Random isotopes in a harmonic rock-salt lattice: the zero-point energy

Atoms of mass 1 (A) and 3 (B) on an infinite rock-salt lattice of A and B atoms move in three dimensions. A spring along the unit vector d costs ½K(d·(x_i − x_j))², with K = 3 to first neighbours (3 springs per atom) and K = 1 to second neighbours (6 springs per atom). Independently, with probability 1/5, each A atom has its mass multiplied by 4.
Bound the quantum ground-state energy per atom, e, with ħ = 1.

Bounds and ranges, including those in percent, are rounded outwards (lower ends down, upper ends up). Gaps and other percentages come from the printed bounds.

Let ξ = 1 or 1/4 be the factor on an A atom's inverse mass, so that ξ_k = ⟨ξᵏ⟩ = 0.85, 13/16, 0.803125, 205/256. With D the force-constant matrix in mass-weighted coordinates, e = ½ tr √D per atom. This is 3.62449 to 3.62554 if every ξ = 1, and 2.47087 to 2.47132 if every ξ = 1/4. It is jointly concave in the ξ's and, as a trace norm, jointly convex in their square roots. By Jensen's inequality, the uniform crystal with ξ = 0.85 gives e ≤ 3.4442, and that with ξ = 0.81 = ⟨√ξ⟩² gives e ≥ 3.3923. With Φ the force constants, D has the spectrum of D′ = √Φ M⁻¹ √Φ, which is linear in the ξ's. Raising one ξ lowers D′^(−1/2), and with it the slope of e in any other, so e is also concave in the probability. Two pure domains thus give e ≥ 4/5 × 3.62449 + 1/5 × 2.47087 ≥ 3.3937.

At most μ₀ = 3 modes per atom can have ω > 0. The moments μ_k = tr Dᵏ per atom are sums over closed walks on the atoms. Staying has the matrix weight Σ K ddᵀ/m, and stepping along a spring −K ddᵀ/m. Using one A atom j times brings a factor ξ_j:
μ₁ = 5 + 15ξ₁ = 71/4
μ₂ = 52/3 + 18ξ₁ + 150ξ₂ + 6ξ₁² = 47653/300
μ₃ = 187/3 + 90ξ₁ + 270ξ₂ + 1500ξ₃ + 180ξ₁ξ₂ + 3ξ₁³ ≈ 1689.051
μ₄ = 12511/54 + 416ξ₁ + 1308ξ₂ + 90ξ₁² + 3600ξ₃ + 144ξ₁ξ₂ + 15000ξ₄ + 2400ξ₁ξ₃ + 1206ξ₂² + 156ξ₁²ξ₂ + (9/2)ξ₁⁴ ≈ 19243.93

Now 2e sums ω over the modes, and μ_k sums ω²ᵏ. By Hölder's inequality, e ≤ ½√(μ₀μ₁) ≤ 3.6487 and e ≥ ½√(μ₁³/μ₂) ≥ 2.9667. Polynomials that are nonnegative for ω ≥ 0 and have no odd power beyond ω, summed over the modes, do better:
(ω − 1.5)²(ω − 3.5)²(ω² + 10ω + 30.25) = ω⁶ − 34.25ω⁴ + 576.4375ω² − 1312.5ω + 833.765625 ≥ 0, so 2625e ≤ 833.765625μ₀ + 576.4375μ₁ − 34.25μ₂ + μ₃, or e ≤ 3.4217.
ω(ω − 2)²(ω − 4)²(11ω³ + 132ω² + 556ω + 864) = 11ω⁸ − 456ω⁶ + 6576ω⁴ − 47360ω² + 55296ω ≥ 0, so 110592e ≥ 47360μ₁ − 6576μ₂ + 456μ₃ − 11μ₄, or e ≥ 3.2064.

Such polynomials with n double roots need the moments up to μ_2n, and the best roots are Gauss nodes. The moments are exact, from an expansion in the fluctuations of ξ with the listed number of terms.
n | μ_2n/μ_(2n−1) | terms | e ≥ | e ≤ | gap/upper bound | seconds from n − 1 to n
2 | 11.4 | 11676 | 3.305 | 3.418 | 3.3% | 0.02
3 | 12.1 | 154212 | 3.367 | 3.403 | 1.1% | 0.2
4 | 12.5 | 1903968 | 3.3825 | 3.3976 | 0.44% | 4
The moments haven't caught up with the lower bound from uniform crystals, and 3.3937 ≤ e ≤ 3.3976.

The random mixture lies at most 0.12% above two pure domains. At other probabilities, with n = 3 or the domains for the lower bound:
probability | μ₁ | μ₂ | e ≥ | e ≤ | excess over domains
0.1 | 18.875 | 175.05 | 3.5091 (domains) | 3.5174 | at most 0.24%
0.25 | 17.1875 | 57893/384 | 3.3360 (domains) | 3.3455 | at most 0.29%
0.5 | 14.375 | 10619/96 | 3.0476 (domains) | 3.0575 | at most 0.33%
0.75 | 11.5625 | 27221/384 | 2.7592 (domains) | 2.7672 | at most 0.29%
0.9 | 9.875 | 47.255 | 2.5862 (domains) | 2.5927 | at most 0.26%